Moment hierarchy for the transverse-field Ising antiferromagnet on the ruby lattice with centred squares, J = (1, 1, 1), h = 2

Spins 1/2 with Pauli matrices X, Y, Z sit on the infinite ruby lattice with centred squares. Its 2D cell has nine sites (A1 to A6, B1 to B3), and A4(0,1) is A4 shifted by (0,1) cells. Each cell's 24 bonds form three symmetry classes:
class 1, J₁ = 1: A1–A3, A1–A5, A2–A4, A2–A6, A3–A5, A4–A6 (making triangles)
class 2, J₂ = 1: A1–A2, A1–A4(0,1), A2–A3(−1,0), A3–A6(0,1), A4–A5(−1,0), A5–A6 (making hexagons)
class 3, J₃ = 1: A1–B1, A1–B2, A2–B1, A2–B3(−1,0), A3–B2, A3–B3, A4–B2(0,−1), A4–B3(−1,0), A5–B1, A5–B3, A6–B1, A6–B2(0,−1) (spokes, making a connected net)
H = Σ J ZᵢZⱼ − h Σ Xᵢ counts each bond once, with h = 2. Bound the ground-state energy per site, e.

Bounds and proved ranges are rounded outwards (lower ends down, upper ends up), and a tiny safety margin can shift even round values. Gaps and percentages come from the printed numbers.

Let z₁, z₂, z₃ be the means of ⟨ZZ⟩ over each class and x(A), x(B) those of ⟨X⟩ over each letter's sites. Then e = (2/3)z₁ + (2/3)z₂ + (4/3)z₃ − (4/3)x(A) − (2/3)x(B). Squares give a first bound. Products are symmetrized, so that anticommuting strings cancel, and a string outside H is bounded by ±1.
Call A1 site 0 and A3, A5, A2, A4(0,1), B1, B2 sites 1 to 6, with T₁ = Z₀Z₁+Z₀Z₂, T₂ = Z₀Z₃+Z₀Z₄, T₃ = Z₀Z₅+Z₀Z₆ and T₄ = X₀. For V = −1.2 − 0.16 T₁ − 0.19 T₂ − 0.09 T₃ + T₄,
  0 ≤ V² = 1.44 + 0.384 T₁ + 0.456 T₂ + 0.216 T₃ − 2.4 T₄ + 0.0256 T₁² + 0.0608 T₁T₂ + 0.0288 T₁T₃ − 0.32 T₁T₄ + 0.0361 T₂² + 0.0342 T₂T₃ − 0.38 T₂T₄ + 0.0081 T₃² − 0.18 T₃T₄ + T₄².
On average T₁ = 2z₁, T₂ = 2z₂, T₃ = 2z₃, T₄ = x(A), T₁² = 2 + 2z₁, T₁T₂ ≤ 4, T₁T₃ ≤ 2 + 2z₃, T₁T₄ = 0, T₂² ≤ 4, T₂T₃ ≤ 2 + 2z₃, T₂T₄ = 0, T₃² ≤ 4, T₃T₄ = 0 and T₄² = 1, so 0.8192 z₁ + 0.912 z₂ + 0.558 z₃ − 2.4 x(A) ≥ −3.0372.
Call B1 site 0 and A1, A2, A5, A6 sites 1 to 4, with T₁ = Z₀Z₁+Z₀Z₂+Z₀Z₃+Z₀Z₄ and T₂ = X₀. For V = −1.3 − 0.39 T₁ + T₂,
  0 ≤ V² = 1.69 + 1.014 T₁ − 2.6 T₂ + 0.1521 T₁² − 0.78 T₁T₂ + T₂².
On average T₁ = 4z₃, T₂ = x(B), T₁² ≤ 8 + 4z₁ + 4z₂, T₁T₂ = 0 and T₂² = 1, so 0.6084 z₁ + 0.6084 z₂ + 4.056 z₃ − 2.6 x(B) ≥ −3.9068.
Multiplying by 5/9 and 0.2523 and adding gives e ≥ −2.67302 + R, with the remainder R = 0.05806 z₁ + 0.00651 z₂ + 0.000005 z₃ − 0.01069 x(B) (rounded away from zero). Since z₁ ≥ −1, z₂ ≥ −1, z₃ ≥ −1 and x(B) ≤ 1, R ≥ −0.07527. So e ≥ −2.7483.

Any state bounds e from above. These repeat a unit along the given cell vectors, perhaps with commuting or disjoint gates on top, so that interval arithmetic can evaluate them on the infinite lattice.
optimized unit | repeated by | e ≤
18 unentangled spins | (1,0) (1,−2) | −2.0806
18 spins with 48 commuting gates exp(−iθSᶻSᶻ), one a bond, in local axes | (1,0) (1,−2) | −2.2189
one 15-site and one 12-site cluster | (1,1) (1,−2) | −2.1907
one 16-site and one 11-site cluster joined by five 4-site gates | (1,0) (1,−3) | −2.2399

The matrix ⟨P†Q⟩ over any list of operators is positive semidefinite in every state. A ground state averaged over symmetries keeps its energy, so entries can be equated under translations and 12 point operations, and many vanish or coincide by spin symmetries and time reversal. Optimizing over the remaining entries, or moments, is a semidefinite program, whose dual certificate is verified in interval arithmetic. Lists are centred on A1 and B1, with 1 included, and reach is the sum of an operator's sites' distances from the centre, in bonds. For example, with A1, A3, A2, B1 as sites 0 to 3, the matrix's real part includes
P \ Q | Z₀ | Z₁ | Z₂ | Z₃ | iY₀
Z₀ | 1 | z₁ | z₂ | z₃ | x(A)
Z₁ | z₁ | 1 | ⟨Z₁Z₂⟩ | ⟨Z₁Z₃⟩ | 0
Z₂ | z₂ | ⟨Z₁Z₂⟩ | 1 | z₃ | 0
Z₃ | z₃ | ⟨Z₁Z₃⟩ | z₃ | 1 | 0
iY₀ | x(A) | 0 | 0 | 0 | 1

rung | operators added (how many at each centre) | moments | e ≥ | relative gap to −2.2399 | uncertified z₁, z₂, z₃, x(A), x(B) | seconds
1 | X, Y, Z to reach 1 (21+15); H's own bond strings to reach 1 (6+4) | 45 | −2.3427 | 4.6% | −0.25, −0.41, −0.17, 0.80, 0.90 | <0.1
2 | X, Y, Z to reach 3 (108+93); H's own bond strings to reach 4 (36+28) | 443 | −2.2890 | 2.2% | −0.24, −0.34, −0.16, 0.81, 0.92 | 0.2
3 | other Pauli strings on bonds to reach 2 (88+64) | 1322 | −2.2664 | 1.2% | −0.20, −0.29, −0.14, 0.85, 0.93 | 1
4 | X, Y, Z to reach 4 (180+159); H's own bond strings to reach 6 (78+66); other Pauli strings on bonds to reach 4 (288+224) | 4484 | −2.2622 | 1.0% | −0.19, −0.27, −0.14, 0.85, 0.93 | 23

Starting from rung 3's −2.2664, each group of operators is either dropped or extended by one shell, and the extensions' gains were used to choose rung 4:
operators | e ≥ if dropped | next reach (how many) | moments | e ≥ if extended
X, Y, Z | −2.3048 | 4 (180+159) | 1832 | −2.2655
H's own bond strings | −2.2685 | 5 (62+52) | 1606 | −2.2664
other Pauli strings on bonds | −2.2890 | 3 (216+160) | 2563 | −2.2632
Dropping X, Y, Z costs most, 0.0384 or 145% of that rung's gap. Of the extensions that were run, that of other Pauli strings on bonds gains most, 0.0032 or 12% of that rung's gap.

Rung 4 raises the −2.7483 worked out above to −2.2622, with a separate certificate that isn't printed. So −2.2622 ≤ e ≤ −2.2399, which is 0.1593 to 0.1816 below the unentangled state's −2.0806. Diagonalizing 9 sites with periods (1,0) (0,1) gives an uncertified −2.2603. Minimizing and maximizing a mean under rung 3 and e ≤ −2.2399 bounds it too.
symmetry-averaged mean | rung 4, uncertified | best trial state | proved range
z₁ | −0.191 | −0.165 | −0.282 to −0.081
z₂ | −0.270 | −0.182 | −0.496 to −0.108
z₃ | −0.144 | −0.147 | not run
x(A) | 0.855 | 0.893 | not run
x(B) | 0.934 | 0.934 | 0.828 to 0.987
ZZ on A1–B3 (2 steps) | 0.096 | not run | −0.069 to 0.299
ZZ on A1–A6 (2 steps) | 0.184 | not run | 0.034 to 0.371
ZZ on A1–B1(0,1) (3 steps) | −0.056 | not run | −0.243 to 0.074
ZZ on A1–A6(1,0) (3 steps) | −0.048 | not run | not run
ZZ on A1–B3(0,1) (4 steps) | 0.015 | not run | not run

At other values of h, rung 3 and a state with commuting gates, its repeating unit and angles chosen afresh for each row, give these bounds, beside some of the rung's uncertified means:
h | e ≥ | e ≤ | relative gap | x(A) | x(B) | ZZ on A1–B3
0.5 | −1.1544 | −1.1035 | 4.6% | 0.50 | 0.76 | 0.25
1 | −1.4751 | −1.3984 | 5.5% | 0.61 | 0.86 | 0.14
1.5 | −1.8476 | −1.7801 | 3.8% | 0.74 | 0.90 | 0.12
2.5 | −2.7167 | −2.6890 | 1.0% | 0.90 | 0.95 | 0.07
3 | −3.1838 | −3.1661 | 0.56% | 0.93 | 0.97 | 0.05
4 | −4.1422 | −4.1336 | 0.21% | 0.96 | 0.98 | 0.03